The mean square radius and mean inverse radius of hydrogen with Debye screening, for l = 1

One particle moves in the 3D continuum with H = −½∇² + V, where V = −exp(−r/20)/r. Its lowest state with angular momentum l = 1 is ψ, with energy E₀. Enclose the mean square radius ⟨r²⟩ and the mean inverse radius ⟨1/r⟩, using trial functions that are r exp(−κr) times a polynomial of n terms. Bounds are rounded outwards. Widths are taken from the printed bounds; other table entries, intermediate steps and diagnostics use unrounded values.

The bound τ is rounded up, except where it multiplies another number. The table's energies E are rounded up too.

The exponential is at most 1, so V ≥ −1/r, and the second l = 1 level is at least that Coulomb problem's, β = −1/18.

Take the radial trial function φ = g = r exp(−r/2). Averages over the density g²r² are [rᵏ exp(−μr)] = (1/24)(k + 4)!/(1 + μ)^(k + 5). Hφ = hg, with h = 1/r − 1/8 − exp(−r/20)/r. So E = [h] ≈ 1/4 − 1/8 − 0.2056756 ≈ −0.080676, and [h²] ≈ 1/12 − 1/16 + 1/64 − 4000/27783 + 0.05141890 + 250/3993 ≈ 0.00651387, which before rounding leaves the variance σ² ≈ 5.3162×10⁻⁶. By Temple and Eckart, φ's angle to ψ has tan θ ≤ τ = σ/(β − E) = 0.0023057/0.025120 ≈ 0.09179.

A small angle alone does not bound an unbounded A. But expanding ⟨ψ|A|φ⟩ about either state shows that their means differ by at most τ(Δ + Δ_ψ), where Δ and Δ_ψ are the standard deviations of A in φ and ψ. For A = r², φ has ⟨A⟩ = 30 and ⟨A²⟩ = 1680, so Δ = 27.93. The gap limits ψ's spread: Aψ's excited part has the energy ½⟨A′²⟩, so Δ_ψ² ≤ ⟨A′²⟩/(2(β − E)) = 79.62⟨r²⟩. The unknown X = ⟨r²⟩ then obeys X ≤ 32.56 + 0.8190√X, so X ≤ 37.59. From below, A ≥ 0 is enough (Weinhold): ⟨A⟩ ≥ ⟨ψ|A|φ⟩²/30.00 ≥ (30.00 − 0.09179×27.93)²/(30.00(1 + τ²)) ≈ 24.88.

For A = 1/r, φ has ⟨A⟩ = 1/4 = 0.25 and ⟨A²⟩ = 1/12, so Δ = 0.1443. For l = 1, the kinetic energy T obeys T/2 − 1/r ≥ −1/4, so T ≤ 2(H + 1/4), and Hardy's 1/r² ≤ 8T/9 gives Δ_ψ² ≤ 0.3010 − ⟨A⟩² ≤ 0.5016², with the lower bound found next. So ⟨A⟩ ≤ 0.2500 + 0.09179×(0.1443 + 0.5016) ≈ 0.3093. From below, A ≥ 0 is enough (Weinhold): ⟨A⟩ ≥ ⟨ψ|A|φ⟩²/0.2500 ≥ (0.2500 − 0.09179×0.1443)²/(0.2500(1 + τ²)) ≈ 0.2223.

Each row takes the round κ with the least τ, in a range set by a numerical estimate of ⟨r⟩, with round coefficients up to n = 2 and Ritz vectors beyond, all evaluated in exact rationals. The times leave out the search:
n | κ | ms | E | σ | τ | ⟨r²⟩ in φ | in ψ | ⟨1/r⟩ in φ | in ψ
1 | 1/2 | 0.4 | −0.0806756 | 0.00231 | 0.0918 | 30.00 | [24.8, 37.6] | 0.2500 | [0.222, 0.310]
2 | no smaller τ found | – | – | – | – | – | – | – | –
3 | 1/2 | 2 | −0.0807403 | 3.44×10⁻⁵ | 0.00137 | 31.72 | [31.63, 31.84] | 0.2446 | [0.2442, 0.2455]
4 | no smaller τ found | – | – | – | – | – | – | – | –
6 | 1/2 | 6 | −0.0807403 | 8.67×10⁻⁷ | 3.45×10⁻⁵ | 31.7248 | [31.7227, 31.7276] | 0.244610 | [0.244600, 0.244633]
8 | 1/2 | 8 | −0.0807403 | 2.28×10⁻⁸ | 9.05×10⁻⁷ | 31.72478 | [31.72472, 31.72486] | 0.24461024 | [0.24460998, 0.24461082]

The last intervals are 0.00044% and 0.00034% of their middles wide. Finite differences (uncertified) give ⟨r²⟩ = 31.72 and ⟨1/r⟩ = 0.2446, and the rest of the spectrum from −0.0186, so β keeps 41% of the gap. The worked φ's true tan θ is 0.030, against 0.092. For ⟨r²⟩, the true Δ_ψ is 30.0, against the last row's bound of 50.2.